Saturation field of competing exchange on a bond-depleted face-centred cubic lattice, J = (−1, 1, 1)

Spins 1/2 sit on an infinite face-centred cubic lattice with 1/6 of its bonds removed. Its 3D cell has three sites (A1 to A3), and A2(0,−1,0) is A2 shifted by (0,−1,0) cells. Each cell's 15 bonds form three symmetry classes:
class 1, J₁ = −1: A1–A2, A1–A2(0,−1,0), A1–A3(−1,0,1), A1–A3(0,−1,1), A2–A3, A2–A3(−1,0,0) (making a connected net)
class 2, J₂ = 1: A1–A1(1,0,0), A2–A2(1,−1,0), A3–A3(0,1,0) (making chains)
class 3, J₃ = 1: A1–A1(0,1,0), A1–A1(1,−1,0), A2–A2(1,0,0), A2–A2(0,1,0), A3–A3(1,0,0), A3–A3(1,−1,0) (making sheets)
H = Σ J Sᵢ·Sⱼ − h Σ Sᶻᵢ counts each bond once, with ħ = 1. Bound h*, the least h at which the fully polarized state is a ground state.

Bounds are rounded outwards (lower ones down, upper ones up), and a tiny safety margin can shift even round values. Gaps and percentages come from the printed bounds.

Let p₁, p₂, p₃ average the singlet projector Π = 1/4 − S·S by class, and n average ν = 1/2 − Sᶻ. A cell's energy exceeds the polarized state's by 6p₁ − 3p₂ − 6p₃ + 3hn. Since 0 ≤ Πᵢⱼ ≤ νᵢ + νⱼ, and the antiferromagnetic couplings sum to 6 at A1, h* ≤ 6.

Give a magnon, or one flipped spin, the amplitudes u = 0, 1, 1 on A1, A2, A3, changing sign with each step along the second axis. A bond's Π is then (Δu)²/2, and by class Σ(Δu)² is 4 × 1² = 4, 2 × 2² = 8 and 2 × 2² = 8. So h* ≥ (−4 + 8 + 8)/(2 × 2) = 3.

Each of these optimized states lies below the polarized one for h under its entry, by interval arithmetic.
state | h* ≥
one magnon, with Bloch phases (120°, −120°, 180°) per cell | 3.499
nine unentangled spins, repeated by (2,−1,0) (1,1,0) (0,1,−1), with n = 0.06 | 3.241
A search for compact bound states of two, three or four magnons found none that beats one magnon.

Spread the coefficients of 6p₁ − 3p₂ − 6p₃ + 3hn over a cluster to make an operator W, perhaps with added terms whose weights cancel over equivalent places. If W ≥ 0, then summing its symmetry copies shows that no state lies below the polarized one, so h* ≤ h. Here are six of 50 clusters tried with tuned weights, each the best trade-off of bound and simplicity in its size range, except V, picked as a weaker contrast:
I, a square with two of its 22 neighbours: A1, A2, A2(−1,0,0), A1(−1,1,0), A1(−1,0,0), A2(0,−1,0)
II, a square with four of its 22 neighbours: A1, A2, A2(−1,0,0), A1(−1,1,0), A1(0,1,0), A2(−1,1,0), A2(0,1,0), A1(−1,2,0)
III, a square with six of its 22 neighbours: A1, A2, A2(−1,0,0), A1(−1,1,0), A1(0,1,0), A2(−1,1,0), A1(−1,0,0), A2(0,−1,0), A2(0,1,0), A1(−1,2,0)
IV, a square with eight of its 22 neighbours: A1, A2, A2(−1,0,0), A1(−1,1,0), A1(0,1,0), A2(−1,1,0), A1(−1,0,0), A2(0,−1,0), A1(0,−1,0), A2(−1,−1,0), A2(0,1,0), A1(−1,2,0)
V, a class-2 bond with ten of its 16 neighbours: A1, A1(1,0,0), A1(0,1,0), A1(1,−1,0), A2, A3(0,−1,1), A3(0,0,1), A2(1,−1,0), A2(0,−1,0), A3(−1,0,1), A1(1,1,0), A1(2,−1,0)
VI, a square with ten of its 22 neighbours: A1, A2, A2(−1,0,0), A1(−1,1,0), A1(0,1,0), A2(−1,1,0), A1(−1,0,0), A2(0,−1,0), A1(0,−1,0), A2(−1,−1,0), A2(0,1,0), A1(−1,2,0), A3(−1,0,0), A3(−1,0,1)
The table has the best h at which a search by Newton's method certified each, to 0.001, with the number of free weights in brackets.
cluster | sites | equal weights | tuned weights | added pair terms | added three-site terms | gap relative to 3.499 | seconds
I | 6 | 4.243 | 3.669 (4) | 3.654 (10) | none free | 4.4% | 1
II | 8 | 5.071 | 3.594 (8) | 3.588 (22) | 3.572 (40) | 2.1% | 2
III | 10 | 4.296 | 3.554 (12) | 3.529 (38) | 3.526 (96) | 0.77% | 5
IV | 12 | 4.626 | 3.541 (16) | 3.522 (58) | not run | 0.66% | 5
V | 12 | 5.499 | 3.569 (16) | 3.524 (54) | not run | 0.71% | 8
VI | 14 | 4.995 | 3.534 (19) | 3.511 (75) | not run | 0.34% | 28

At h = 3.56, number the sites of III from 1 to 10 and share out these weights evenly:
Π, class 1, total 6: 2.04 over 1–2, 3–4; 0.92 over 1–8, 3–7; 1.71 over 2–5, 4–6; 1.33 over 5–9, 6–10
Π, class 2, total −3: −0.5 over 1–7, 3–8; −2.5 over 2–6, 4–5
Π, class 3, total −6: −1.02 over 1–4, 2–3; −1.41 over 1–5, 3–6; −1.13 over 2–8, 4–7; −1.72 over 2–9, 4–10; −0.72 over 5–10, 6–9
ν, total 10.68: 1.48 over 1, 3; 3.97 over 2, 4; 2.96 over 5, 6; 0.96 over 7, 8; 1.31 over 9, 10
With 1 to 6 flipped spins, W's lowest levels are 0.0019, 0.0022, 0.16, 0.46, 0.90, 1.5, and no other sector of flipped spins goes below the least of them. Interval Cholesky factorization proves W ≥ 0.0019 outside the polarized state, where it vanishes, so h* ≤ 3.56. The table's 3.554 comes from a separate certificate at that h, with the weights tuned to seven decimals.

The best upper bound is the table's entry for VI with added pair terms, whose certificate isn't printed. So 3.499 ≤ h* ≤ 3.511. Cluster VI closes 99.5% of the distance from 6 to 3.499. No state tried beats the single magnon's 3.499, but the bounds leave room for one.